When does the finite-range well 1 + 3r² first bind in two dimensions, |m| = 1? Pointwise and averaged bounds

Take H = −∇² − g v(r) (ħ = 1, mass ½) in the continuum in two dimensions, with v(r) = 1 + 3r² for r < 1 and v = 0 beyond. Bound states with |m| = 1 appear at g = g₁, g₂, …. Write the radial function at zero energy as r f, and bound g₁ by iterating from f₀ = 1. Compare the start 1 − 2r/3, and the case of |m| = 2.

Bounds are rounded outwards (lower ones down, upper ones up), and Temple's parameter ρ is rounded down. Errors and gaps come from the printed numbers.

Let h = Gf be the bounded solution of −h″ − 3h′/r = v f on r ≤ 1 with h′(1) = −2h(1), which joins on to the radial function 1/r outside. G has a positive kernel and eigenvalues 1/gⱼ, so g₁ lies between the extremes of f/Gf for any positive f (Collatz–Wielandt). Put fₙ₊₁ = Gfₙ.

v f₀ = 1 + 3r²
f₁ = 5/8 − r²/8 − r⁴/8
f₀/f₁ has its minimum 1/(5/8) = 8/5 = 1.6 at r = 0, and has its maximum 1/(3/8) = 8/3 ≈ 2.6667 at r = 1. Indeed f₀ − (8/5)f₁ = r²(1 + r²)/5 ≥ 0.
v f₁ = 5/8 + 7r²/4 − r⁴/2 − 3r⁶/8
f₂ = 119/384 − 5r²/64 − 7r⁴/96 + r⁶/96 + 3r⁸/640
f₁/f₂ has its minimum (5/8)/(119/384) = 240/119 ≈ 2.0168 at r = 0, and has its maximum (3/8)/(167/960) = 360/167 ≈ 2.1557 at r = 1. Indeed f₁ − (240/119)f₂ = r²(31 + 21r² − 20r⁴ − 9r⁶)/952 ≥ 0.
v f₂ = 119/384 + 109r²/128 − 59r⁴/192 − 5r⁶/24 + 23r⁸/640 + 9r¹⁰/640
f₃ = 4253/28800 − 119r²/3072 − 109r⁴/3072 + 59r⁶/9216 + r⁸/384 − 23r¹⁰/76800 − 3r¹²/35840
f₂/f₃ has its minimum (119/384)/(4253/28800) = 8925/4253 ≈ 2.0985 at r = 0, and has its maximum (167/960)/(1765/21504) = 18704/8825 ≈ 2.1194 at r = 1.

G is symmetric, so aᵢ₊ⱼ = ∫₀¹ r³ v fᵢ fⱼ dr depends only on i + j, and each aₖ/aₖ₊₁ is a Rayleigh quotient above g₁.
a₀ = 1/4 + 1/2 = 3/4 = 0.75
a₁ = 5/32 + 7/24 − 1/16 − 3/80 = 167/480 ≈ 0.3479167, a₀/a₁ = 360/167 ≈ 2.155689
a₂ = 119/1536 + 109/768 − 59/1536 − 1/48 + 23/7680 + 9/8960 = 1765/10752 ≈ 0.1641555, a₁/a₂ = 18704/8825 ≈ 2.119433
a₃ = 50069/645120 ≈ 0.07761192, a₂/a₃ = 105900/50069 ≈ 2.115081
a₄ ≈ 0.03670465, a₃/a₄ ≈ 2.114498

Temple's inequality needs a number ρ ≤ g₂. Here Tr G = ∫₀¹ r v dr/2 = 5/8 = 0.625, so g₁ ≤ a₁/a₂ ≤ 2.12 gives g₂ ≥ 1/(5/8 − 1/2.12) ≥ 6.52. With ρ = 6.52, g₁ ≥ (ρaₖ₊₁ − aₖ)/(ρaₖ₊₂ − aₖ₊₁) if the numerator is positive, and k = 0 gives about 1.51842/0.722377. The row for fₙ gives the extremes of fₙ₋₁/fₙ, and then Temple's lower and Rayleigh's upper bound from the unrounded moments up to a₂ₙ, each pair with its relative gap.

iterate | least ratio | greatest | gap/g₁ | Temple | Rayleigh | gap/g₁
f₁ | 1.60 | 2.67 | 51% | 2.101 | 2.1195 | 0.87%
f₂ | 2.016 | 2.156 | 6.6% | 2.11421 | 2.114499 | 0.014%
f₃ | 2.098 | 2.1195 | 1.0% | 2.1144006 | 2.1144061 | 0.00026%

A validated node count gives 2.11440424 < g₁ < 2.11440425, and g₂ ≈ 14.98. Measured from the middle of that interval, the last step divided the least ratio's error by 6.0 and Rayleigh's by 51. Knowing g₂ ≥ 14.9 would raise Temple's bound at f₂ to 2.1144017, and cut its error from 0.0092% to 0.00012%.

Starting instead from f₀ = 1 − 2r/3:
v f₀ = 1 − 2r/3 + 3r² − 2r³
f₁ = 113/360 − r²/8 + 2r³/45 − r⁴/8 + 2r⁵/35
f₀/f₁ has its minimum (1/3)/(139/840) = 280/139 ≈ 2.0144 at r = 1, and has its maximum 1/(113/360) = 360/113 ≈ 3.1858 at r = 0. Indeed f₀ − (280/139)f₁ = (1 − r)²(460 + 86r + 27r² − 144r³)/1251 ≥ 0.
v f₁ = 113/360 + 49r²/60 + 2r³/45 − r⁴/2 + 4r⁵/21 − 3r⁶/8 + 6r⁷/35
f₂ = 67279/470400 − 113r²/2880 − 49r⁴/1440 − 2r⁵/1575 + r⁶/96 − 4r⁷/1323 + 3r⁸/640 − 2r⁹/1155
f₁/f₂ has its minimum (139/840)/(7493/95040) = 110088/52451 ≈ 2.0989 at r = 1, and has its maximum (113/360)/(67279/470400) = 442960/201837 ≈ 2.1946 at r = 0. Indeed f₁ − (110088/52451)f₂ = (1 − r)²(126732913 + 253465826r − 14399241r² + 128951532r³ − 223439025r⁴ − 22463790r⁵ − 23775255r⁶ + 33626880r⁷)/9252356400 ≥ 0.
a₀ = 1/4 − 4/15 + 31/54 − 4/7 + 1/6 = 577/3780 ≈ 0.1526455
a₁ = 17081/237600 ≈ 0.07188973, a₀/a₁ = 253880/119567 ≈ 2.123328
a₂ ≈ 0.03398039, a₁/a₂ ≈ 2.115624
So a₁/a₂ gives g₁ ≤ 2.1157, an error of 0.061% instead of 0.24%, and f₁/f₂ lies between 2.098 and 2.195, a gap of 4.6% instead of 6.6%.

For |m| = 2, the radial function is r²f, −h″ − 5h′/r = v f with h′(1) = −4h(1), and aᵢ₊ⱼ = ∫₀¹ r⁵ v fᵢ fⱼ dr. From f₀ = 1:
v f₀ = 1 + 3r²
f₁ = 5/16 − r²/12 − 3r⁴/32
f₀/f₁ has its minimum 1/(5/16) = 16/5 = 3.2 at r = 0, and has its maximum 1/(13/96) = 96/13 ≈ 7.3846 at r = 1. Indeed f₀ − (16/5)f₁ = r²(8 + 9r²)/30 ≥ 0.
v f₁ = 5/16 + 41r²/48 − 11r⁴/32 − 9r⁶/32
f₂ = 71/1024 − 5r²/192 − 41r⁴/1536 + 11r⁶/1920 + 3r⁸/1024
f₁/f₂ has its minimum (5/16)/(71/1024) = 320/71 ≈ 4.5070 at r = 0, and has its maximum (13/96)/(97/3840) = 520/97 ≈ 5.3608 at r = 1. Indeed f₁ − (320/71)f₂ = r²(232 + 181r² − 176r⁴ − 90r⁶)/6816 ≥ 0.
a₀ = 1/6 + 3/8 = 13/24 ≈ 0.5416667
a₁ = 5/96 + 41/384 − 11/320 − 3/128 = 97/960 ≈ 0.1010417, a₀/a₁ = 520/97 ≈ 5.360825
a₂ = 71/6144 + 559/24576 − 161/15360 − 571/92160 + 103/71680 + 9/16384 = 101209/5160960 ≈ 0.01961050, a₁/a₂ = 521472/101209 ≈ 5.152427
a₃ = 474961/123863040 ≈ 0.003834566, a₂/a₃ = 2429016/474961 ≈ 5.114138
a₄ ≈ 0.0007509807, a₃/a₄ ≈ 5.106078
Tr G = 5/16 = 0.3125 and g₁ ≤ a₁/a₂ ≤ 5.153 allow ρ = 8.44. Temple's quotient at f₂ is about 0.0127532/0.00250371, so the moments give 5.093 ≤ g₁ ≤ 5.1061, while f₁/f₂ lies between 4.50 and 5.37. These gaps are 0.26% and 17% of the node count's g₁ ≈ 5.104.